Bottom of the lowest band, from local energies, in a rectangular lattice with plane group pm

A particle in the infinite continuum has H = −∇² + V, where

V = C₁ − C₂ − 1.5 C₃
C₁ = cos x
C₂ = cos y
C₃ = cos x sin y

The coordinates are the phases bᵢ·r of the cell's reciprocal basis, so ∇² = ∂x² + 1.5∂y², with energies in units of ħ²b₁²/2m. Reciprocal vectors G = (h, j) have integer entries, and |G|² = h² + 1.5j². Bound the least energy E₀, which is measured from V's mean.

Bounds are rounded outwards (lower ones down, upper ones up). Percentages come from the printed numbers.

Term by term V ≥ −(1×1 + 1×1 + 1.5×1) = −3.5, and subdividing the cell proves V ≥ v = −2.81. To improve on E₀ ≥ −2.81, write H = (∇ + ∇S)†·(∇ + ∇S) + ε, with S real and periodic. Here ε = V + ∇²S − |∇S|² is the local energy of exp(−S). The first term is nonnegative and annihilates exp(−S), so min ε ≤ E₀ ≤ max ε (Barta).

Build S from C₁, C₂ and C₃. Each symmetrized wave C below has −∇²C = tC, so its coefficient in ∇Cᵢ·∇Cⱼ is that in CᵢCⱼ times (tᵢ + tⱼ − t)/2.

wave | t | size at most
C₁ | 1 | 1
C₂ | 1.5 | 1
C₃ | 2.5 | 1
C₄ = sin y | 1.5 | 1
C₅ = cos x cos y | 2.5 | 1
C₆ = cos 2x | 4 | 1
C₇ = cos 2x sin y | 5.5 | 1
C₈ = cos 2y | 6 | 1
C₉ = cos x sin 2y | 7 | 1
C₁₀ = cos 2x cos 2y | 10 | 1

C₁² = 1/2 + (1/2) C₆, so |∇C₁|² = 1/2 − (1/2) C₆
C₁C₂ = C₅, so ∇C₁·∇C₂ = 0
C₁C₃ = (1/2) C₄ + (1/2) C₇, so ∇C₁·∇C₃ = (1/2) C₄ − (1/2) C₇
C₂² = 1/2 + (1/2) C₈, so |∇C₂|² = 3/4 − (3/4) C₈
C₂C₃ = (1/2) C₉, so ∇C₂·∇C₃ = −(3/4) C₉
C₃² = 1/4 + (1/4) C₆ − (1/4) C₈ − (1/4) C₁₀, so |∇C₃|² = 5/8 + (1/8) C₆ + (1/8) C₈ + (5/8) C₁₀

For S = s₁C₁ + s₂C₂ + s₃C₃, ε has mean −0.5 s₁² − 0.75 s₂² − 0.625 s₃², and its terms include C₁ times 1 − s₁, C₂ times −1 − 1.5 s₂ and C₃ times −1.5 − 2.5 s₃.

The coefficients 1, −2/3 and −0.6 would make ∇²S cancel V. Tuned for a term-by-term estimate, S = −0.25 C₂ − 0.6 C₃ gives
ε = −0.271875 + C₁ − 0.625 C₂ − 0.045 C₆ + 0.001875 C₈ + 0.225 C₉ − 0.225 C₁₀.
The waves add up to at most 2.1219 in size, so E₀ ≥ −2.394.

Tuned for the true minimum, S = 0.43 C₁ − 0.37 C₂ − 0.43 C₃ gives
ε = −0.3106875 + 0.57 C₁ − 0.445 C₂ − 0.425 C₃ + 0.1849 C₄ + 0.0693375 C₆ − 0.1849 C₇ + 0.0795625 C₈ + 0.23865 C₉ − 0.1155625 C₁₀.
At (π, 0), ε ≈ −1.292, and subdivision proves −1.295 ≤ ε ≤ 1.19 everywhere.

Since min ε is concave in S, it can be maximized numerically, and then proved by subdivision. The listed waves join S in order of their terms' sizes in the last ε above. The shortfall is measured from the upper end of −0.9231 ≤ E₀ ≤ −0.9230, which Ritz's method and a Schur complement give in 475 fully symmetric functions (the ground state is positive, so it has that symmetry).

waves in S | rounded coefficients of C₁, C₂, C₃ | E₀ ≥ | relative shortfall | time
C₁, C₂ and C₃ | 0.44, −0.36, −0.42 | −1.293 | 40% | 22 ms
+ C₄, C₉ | 0.63, −0.45, −0.32 | −1.099 | 19% | 39 ms
+ C₇, C₈, C₁₀ | 0.62, −0.47, −0.47 | −1.060 | 15% | 79 ms
+ C₅, C₆ | 0.73, −0.43, −0.40 | −1.011 | 9.5% | 92 ms
+ 10 more from the previous row's ε | 0.76, −0.45, −0.48 | −0.970 | 5.1% | 0.1 s
+ 20 more from the previous row's ε | 0.77, −0.47, −0.52 | −0.950 | 2.9% | 0.7 s

Second-order perturbation theory gives −1²×(1/2)/1 − 1²×(1/2)/1.5 − 1.5²×(1/4)/2.5 ≈ −1.058, which is provably too low, by about 15% of |E₀|.

Scale V by λ, and compare the first row's bound and relative shortfall with those of the Schur complement on the 6 functions of least t, which lowers λV among the rest to a floor proved afresh for each λ. Barta's bounds use the unrounded coefficients.

λ | E₀ at most | floor of λV | rounded coefficients in S | Barta | Schur
0.25 | −0.065805 | −0.701 | 0.18, −0.14, −0.15 | −0.1533 (133%) | −0.065889 (0.13%)
1 | −0.9230 | −2.81 | 0.44, −0.36, −0.42 | −1.293 (40%) | −0.979 (6.1%)
4 | −7.05 | −11.3 | 0.93, −0.80, −1.0 | −7.62 (8.1%) | −9.63 (37%)
16 | −36.22 | −44.9 | 1.9, −1.6, −2.3 | −36.98 (2.1%) | −49.9 (38%)

Barta's bound is the higher only at λ = 4 and 16.